A ground-state bootstrap for a spin-½ chain with XXZ, ZXX, YIY and Z terms

Each site n ∈ ℤ has a spin ½, with Pauli matrices Xₙ, Yₙ, Zₙ, and

H = Σₙ [−XₙXₙ₊₁Zₙ₊₂ − ZₙXₙ₊₁Xₙ₊₂ + 0.75 YₙYₙ₊₂ − 0.5 Zₙ].

Without a trial state, bound ⟨XₙXₙ₊₁Zₙ₊₂⟩ and the energy per site, e, in every translation-invariant ground state.

Bounds are rounded outwards (lower ones down, upper ones up). Widths and percentages come from the printed bounds.

A ground state is stationary and no local operator A can lower its energy, so ⟨[H, A]⟩ = 0 and ⟨A†[H, A]⟩ ≥ 0. Here

[H, Xₙ] = 2i(−0.5Yₙ − 0.75Yₙ₋₂Zₙ − 0.75ZₙYₙ₊₂ − Xₙ₋₂Xₙ₋₁Yₙ − YₙXₙ₊₁Xₙ₊₂),
[H, Yₙ] = 2i(0.5Xₙ + Xₙ₋₂Xₙ₋₁Xₙ − Zₙ₋₂Xₙ₋₁Zₙ − Xₙ₋₁ZₙZₙ₊₁ − Zₙ₋₁ZₙXₙ₊₁ + XₙXₙ₊₁Xₙ₊₂ − ZₙXₙ₊₁Zₙ₊₂),
[H, Zₙ] = 2i(0.75Yₙ₋₂Xₙ + 0.75XₙYₙ₊₂ + Zₙ₋₂Xₙ₋₁Yₙ + Xₙ₋₁YₙZₙ₊₁ + Zₙ₋₁YₙXₙ₊₁ + YₙXₙ₊₁Zₙ₊₂).

A semidefinite program over locally translation-invariant density matrices on four spins gives only ⟨XₙXₙ₊₁Zₙ₊₂⟩ ≥ −0.708. Each line adds one equation, or the real part of one inequality, rescaled and with its strings translated to the origin. It was picked for its gain and brevity, from up to 12 violated ones tried at that step. Its value at the previous optimum and the program's new bound follow.
- A = 2X₁Y₂ + iY₁Y₂: ⟨5Z₁ − 4X₁X₂ − 2Z₁Z₂ − 6Y₁Y₃ + 18X₁X₂Z₃ + 10Z₁X₂X₃ − 4Z₁X₂X₃Z₄ − 4Z₁Z₂X₃X₄⟩ ≥ 2 (was −12.73), and now ⟨XₙXₙ₊₁Zₙ₊₂⟩ ≥ −0.501.
- A = X₁Z₂ + 3iY₁Z₂: ⟨10Z₁ − 12X₁X₂ − 33Y₁Y₃ + 60X₁X₂Z₃ + 9Y₁Z₂Y₃ + 20Z₁X₂X₃ + 9Z₁Y₂Y₄ − 12Z₁X₂X₃Z₄⟩ ≥ 6 (was 2.04), and now ⟨XₙXₙ₊₁Zₙ₊₂⟩ ≥ −0.493.
- A = Y₁X₂: ⟨2X₁X₂ − 2Y₁Y₂ − 4Z₁Z₂ + 4X₁X₃ − 4Z₁Z₃ − 3Y₁Y₂Z₃ − 3Y₁Z₂Y₄ + 4X₁X₂X₃X₄ − 4Y₁Y₂X₃X₄ − 4Z₁X₂Z₃X₄⟩ = 0 (was 1.54), and now ⟨XₙXₙ₊₁Zₙ₊₂⟩ ≥ −0.490.
- A = X₁Y₂ + iY₁Y₂: ⟨4Z₁ − 4X₁X₂ − 2Z₁Z₂ − 3Y₁Y₃ + 12X₁X₂Z₃ + 8Z₁X₂X₃ − 4Z₁X₂X₃Z₄ − 4Z₁Z₂X₃X₄⟩ ≥ 2 (was 1.84), and now ⟨XₙXₙ₊₁Zₙ₊₂⟩ ≥ −0.487.

Starting afresh from e ≤ 1.899:
- A = Y₂ + iZ₁X₂: ⟨2Z₁ − 3Y₁Y₃ + 4X₁X₂Z₃ − 2Y₁Y₂Z₃ + 6Z₁X₂X₃ − 2Z₁Y₂Y₃ + 2Z₁X₃X₄⟩ ≥ 0 (was −12.89), and now e ≤ 0.736.
- A = Y₂ − iZ₁X₂: ⟨3Y₁Y₃ − 4X₁X₂Z₃ − 2Y₁Y₂Z₃ − 6Z₁X₂X₃ − 2Z₁Y₂Y₃ + 2Z₁X₃X₄⟩ ≤ 0 (was 6.54), and now e ≤ 0.321.
- A = Y₁ − 2Y₂ + 2iX₁Z₂: ⟨45Z₁ − 24Y₁Y₃ + 54X₁X₂Z₃ − 16X₁Z₂X₃ − 8Y₁Y₂Z₃ + 38Z₁X₂X₃ − 8Z₁Y₂Y₃ + 16Z₁Z₂Z₃ + 8X₁X₂Z₄ + 16X₁X₃Z₄⟩ ≥ 0 (was −42.06), and now e ≤ 0.227.
The short conditions tried left ⟨XₙXₙ₊₁Zₙ₊₂⟩ ≤ 0.708 almost or wholly unchanged.

The state may be averaged over complex conjugation and over the Pauli strings that commute with H, which settles many equations. With the remaining ones that fit the window (for single strings A within it), and the inequalities of all A on k adjacent spins, the bounds are as follows. Widths are those of e, relative to the estimate |e| ≈ 1.19488 from the trial state below.

spins | k | equations | ⟨XₙXₙ₊₁Zₙ₊₂⟩ | e | width / |e| | time
3 | 1 | 0 | −0.945 to 1 | −1.310 to 0.136 | 121% | 0.04 s
4 | 2 | 2 | −0.452 to 0.708 | −1.282 to −0.124 | 97% | 0.06 s
5 | 3 | 10 | −0.184 to 0.573 | −1.222 to −0.306 | 77% | 0.6 s
6 | 3 | 44 | −0.147 to 0.562 | −1.20300 to −0.308 | 75% | 7 s

A matrix-product state of bond dimension 32 has ⟨XₙXₙ₊₁Zₙ₊₂⟩ = 0.4032 and proves e ≤ −1.19488. On six spins:

conditions | ⟨XₙXₙ₊₁Zₙ₊₂⟩
equations only | −0.562 to 0.566
equations, k = 1 | −0.512 to 0.566
equations, k = 2 | −0.304 to 0.566
equations, k = 3 | −0.147 to 0.562
e ≤ −1.19488 only | 0.352 to 0.471
equations, k = 3, e ≤ −1.19488 | 0.385 to 0.441

The interval from commutators, of width 0.709, is 6.0 times wider than the one from the trial energy, of width 0.119. On six spins positivity alone gives e ≥ −1.20301, and commutators raise that to −1.20300, closing about 0.1% of its gap to −1.19488. Without a trial state, the best bounds are −0.147 ≤ ⟨XₙXₙ₊₁Zₙ₊₂⟩ ≤ 0.562 and −1.20300 ≤ e ≤ −0.308. They come from the first table's row for six spins. The programs' certificates are not printed.